Is there a gap in a weighted Fredkin chain?

Each site of an infinite chain has the states |u⟩, |d⟩, and H = Σhᵢ, where hᵢ acts on 3 consecutive sites as P₁ + 2P₂, with orthogonal projectors on
P₁: |udu⟩ − |uud⟩
P₂: 2|dud⟩ − |udd⟩
Bound Δ, the infimum of the positive spectrum over all finite defects and domain walls between zero-energy states.

Lower bounds on the levels εₘ are rounded down.

The moves conserve the count N(d). Up to period 3, the repeating patterns on which no term acts are u and d.

On 4 sites, h₁+h₂ splits the strings on which it acts into connected classes:
uuud uudu uduu: [[1,−1,0], [−1,2,−1], [0,−1,1]]/2, eigenvalues 0, 1/2, 3/2
uudd udud: [[9,−13], [−13,21]]/10, characteristic polynomial 5x² − 15x + 1, eigenvalues (15 − √205)/10, (15 + √205)/10
uddu duud dudu: [[4,0,−8], [0,5,−5], [−8,−5,21]]/10, characteristic polynomial x(5x² − 15x + 6), eigenvalues 0, (15 − √105)/10, (15 + √105)/10
uddd dudd ddud: [[2,−4,0], [−4,10,−4], [0,−4,8]]/5, eigenvalues 0, 6/5, 14/5

On 5 sites, h₁+h₂+h₃ has these lowest classes:
uuuud uuudu uuduu uduuu: [[1,−1,0,0], [−1,2,−1,0], [0,−1,2,−1], [0,0,−1,1]]/2, characteristic polynomial x(x − 1)(2x² − 4x + 1), eigenvalues 0, (2 − √2)/2, 1, (2 + √2)/2
uuudd uudud uuddu uduud ududu: [[9,−13,0,0,0], [−13,26,0,−5,0], [0,0,9,0,−13], [0,−5,0,10,−5], [0,0,−13,−5,26]]/10, characteristic polynomial (20x² − 70x + 13)(20x³ − 90x² + 73x − 4), eigenvalues 0.0590, (35 − √965)/20, 0.978, (35 + √965)/20, …
uuddd ududd uddud duudd dudud: [[9,−13,0,0,0], [−13,25,−8,0,0], [0,−8,20,0,−8], [0,0,0,9,−13], [0,0,−8,−13,37]]/10, characteristic polynomial 625x⁵ − 6250x⁴ + 20350x³ − 23475x² + 7004x − 356, eigenvalues 0.0637, 0.351, 1.65, 3.46, …
udduu duuud duudu duduu: [[4,0,0,−8], [0,5,−5,0], [0,−5,10,−5], [−8,0,−5,21]]/10, characteristic polynomial x(20x³ − 80x² + 79x − 14), eigenvalues 0, 0.226, 1.21, 2.57
udddu duddu dduud ddudu: [[4,−8,0,0], [−8,20,0,−8], [0,0,5,−5], [0,−8,−5,21]]/10, characteristic polynomial x(25x³ − 125x² + 164x − 44), eigenvalues 0, 0.360, 1.62, 3.02

Lower bounds. Let εₘ be the least nonzero level of m consecutive terms with open ends. Terms more than 2 apart commute, so their products are ≥ 0, and ‖h‖ ≤ 2. Squaring the block and adding its translates, as Knabe did, then gives Δ ≥ (mεₘ − 2² × 2)/(m − 2), which no length below makes positive. A semidefinite program also looks for a γ for which H² − γH splits into positive m-term pieces and positive distant products, so Δ ≥ γ.
m | largest matrix | εₘ ≥ | in the class of | unknowns in the program | γ | seconds
3 | 5 | 0.0590 | uuudd | 12 | fails (≈ −0.87) | 0.02
4 | 9 | 0.0513 | uuuudd | 54 | fails (≈ −0.0094) | 0.03
5 | 14 | 0.0448 | uuuuudd | 200 | none | 0.07
6 | 28 | 0.0391 | uuuuuudd | – | not run | 0.02
7 | 48 | 0.0343 | uuuuuuudd | – | not run | 0.04
8 | 90 | 0.0301 | uuuuuuuudd | – | not run | 0.07
9 | 165 | 0.0257 | uddduuuuuuu | – | not run | 0.2

Upper bounds. H maps a finite defect in such patterns only to other shapes and positions of it, and any positive level among these is at least Δ (z is the Bloch phase per step, tried at ±1). A search of hundreds of defects for low levels gave these examples:
- …ddd u ddd… only hops, in steps of 1. On it 5H = 10 − 4z − 4z⁻¹. At z = 1 this is 2/5.
- …uuu d uuu… only hops, in steps of 1. On it 2H = 2 − z − z⁻¹. Its rank is 0 at z = 1 but 1 at z = −1. So a band rises continuously from zero, as about 0.50 times the squared change in wave number.

Hence Δ = 0, and no block of any length could give a positive bound.